A donor in a parabolic dot

The confinement has ω_x = 0.1, ω_y = 0.1 and ω_z = 0.25. In effective atomic units and without spin, H = ½p² + 0.005x² + 0.005y² + 0.03125z² − 1/r. Enclose E, the lowest level with L_z = m = 2 and odd parity under z → −z, in the 3D continuum.

Bounds, including intermediate ones, are rounded outwards (lower ones down, upper ones up), and each ε up to which W ≥ 0 is proved is rounded down. Gaps and percentages come from the printed numbers.

Expanded, H = H₀ − 1/r with H₀ = ½p² + 0.005ρ² + 0.03125z², where ρ² = x² + y². Its transverse frequency is 0.1. Its spectrum in the sector starts at E₀ = 3·0.1 + 1.5·0.25 = 0.675.

Dropping the harmonic terms leaves the Coulomb level n = 4, so E ≥ −1/32. The tangent 0.005ρ² ≥ 0.1833 − 1.68/ρ² turns |m| = 2 into 0.8 and n into 2.8, so dropping the well in z, E ≥ 0.1195. Giving 0.14p² to the attraction puts its level n = 4 at −0.03125/0.28. Then H₀ − 0.14p² starts at 0.675·√0.72 ≥ 0.5727. Together, E ≥ 0.4610. From above, the trial function r³ e^(−λr) with nℓ = 4f has ⟨H⟩ = 0.5λ² − 0.25λ + 0.309375/λ², and λ = 0.96 gives E ≤ 0.5565.

To prove E ≥ ε, show that H − ε has no negative eigenvalue. For a share t of the kinetic energy, write H − ε = [t(p² + λ²)/2 − 1/r] + W. The bracket is diagonal in the Sturmians, which are Coulomb functions with the common exponent λ and ⟨1/r⟩ = 1. Its entries are tλn − 1, with n = radial nodes + ℓ + 1, so only the first few are negative. If W ≥ 0, then W ≥ WP(PWP)⁻¹PW for any projector P (Aronszajn), and with P on a few Sturmians that leaves a finite matrix. For one function φ, with w = ⟨s, Wφ⟩ on each Sturmian s, the determinant changes sign, so that one negative eigenvalue is lifted, if ⟨φ, Wφ⟩ + Σw²/(tλn − 1) < 0. Sturmians left out of a table have w = 0.

Take t = 0.209, λ = 1.1 and ε = 0.4738. Then H₀ − 0.1045p² starts at 0.675·√0.791 ≥ 0.60033. That is at least ε + tλ²/2 = 0.600245, so W ≥ 0. For the single Sturmian φ with nℓ = 4f,
  Wφ = [3.4804/r − 1.0788 + 0.005ρ² + 0.03125z²]φ.
The table has each operator's element between s and φ at λ = 1. By scaling, w is their sum with the weights −1.0788/1.1 ≈ −0.98073, 0.005/1.1³ ≈ 0.0037566 and 0.03125/1.1³ ≈ 0.023479, plus 3.4804 for s = φ.
s (nℓ) | overlap | ρ² | z² | w | tλn − 1 | w²/(tλn − 1)
4f | 4 | 60 | 30 | 0.4872 | −0.0804 | −2.952
5f | −√2 | −45√2 | −45√2/2 | 0.4008 | 0.1495 | 1.075
6f | 0 | 30 | 15 | 0.4649 | 0.3794 | 0.5697
6h | 0 | −12√5 | 12√5 | 0.5292 | 0.3794 | 0.7381
7f | 0 | −√30 | −√30/2 | −0.08488 | 0.6093 | 0.01182
7h | 0 | 2√15 | −2√15 | −0.1528 | 0.6093 | 0.03832
The last column and ⟨φ, Wφ⟩ = 0.4872 add up to −0.032 < 0. That lifts the bracket's only negative entry, so E ≥ 0.4738.

Now P takes all Sturmians with n ≤ N. The upper bound is Rayleigh–Ritz's in the same shells, with its own λ, and both are checked in interval arithmetic.
N | functions | λ | t | lower | upper | gap/binding | seconds, given λ
4 | 1 | 1.1 | 0.209 | 0.4738 | 0.557 | 0.43 | 0.009
5 | 2 | 1.4 | 0.1504 | 0.4744 | 0.536 | 0.31 | 0.009
6 | 4 | 1.1 | 0.2046 | 0.4781 | 0.493 | 0.076 | 0.01
8 | 9 | 1.1 | 0.2039 | 0.47890 | 0.4815 | 0.013 | 0.01
10 | 16 | 1.5 | 0.1328 | 0.479184 | 0.47957 | 0.0020 | 0.02
13 | 30 | 1.5 | 0.1327 | 0.479230 | 0.479265 | 1.8e-4 | 0.02
17 | 56 | 1.2 | 0.1821 | 0.4792496 | 0.47925230 | 1.4e-5 | 0.03
23 | 110 | 2 | 0.083 | 0.47925222390 | 0.47925222430 | 2.0e-9 | 0.02
The binding energy obeys 0.19574777570 ≤ E₀ − E ≤ 0.19574777610, and relative gaps use its lower end. The earlier lower bounds fall short of the best upper one by 261% (free atom), 184% (tangent), 9.3% (shared kinetic energy) and 2.8% (one-function projection).

Keeping only the lowest angular momenta, at N = 17 and the same λ, with t searched afresh:
max ℓ | its weight in ψ at N = 23 (uncertified) | lower | upper
3 | 0.8826 | 0.4769 | 0.528
5 | 0.1073 | 0.47905 | 0.4859
7 | 0.0093 | 0.479233 | 0.48001
9 | 7.0e-4 | 0.479233 | 0.479323
11 | 4.8e-5 | 0.479238 | 0.4792580

At N = 17 and λ = 1.2, a small t leaves more Sturmians with tλn < 1, and a large t makes W ≥ 0 fail sooner:
t | 1/(tλ) | W ≥ 0 is proved up to ε = | lower
0.02 | 41.7 | 0.6538 | none found
0.05 | 16.7 | 0.6219 | 0.47902
0.1 | 8.33 | 0.5683 | 0.4792438
0.1821 | 4.58 | 0.4793 | 0.4792496
0.36 | 2.31 | 0.2808 | 0.280

The best Ritz function's moments (uncertified), with the first trial's in brackets, are ⟨1/r⟩ ≈ 0.208 (0.240), ⟨ρ²⟩ ≈ 23.1 (16.3) and ⟨z²⟩ ≈ 5.63 (8.14).

Other levels, bounded the same way:
sector | level | lower | upper | level − E ≥ | ≤
m = 0, even in z | 1 | −0.46390 | −0.46389 | −0.94316 | −0.94314
m = 0, odd in z | 1 | 0.11611 | 0.11612 | −0.36315 | −0.36313
m = 1, even in z | 1 | 0.01776 | 0.01777 | −0.46150 | −0.46148

The sector's lowest level of H + gρ² is concave in g, and its slope is the mean ⟨ρ²⟩. So the chords between lower bounds at ±g and E ≤ 0.47925222430 enclose that mean.
g | lower at g | lower at −g | mean ≥ | ≤
0.002 | 0.52238993353 | 0.42843613400 | 21.5 | 25.5
0.0001 | 0.48155776966 | 0.47692826218 | 23.05 | 23.24
0.00002 | 0.47971479094 | 0.47878892030 | 23.128 | 23.166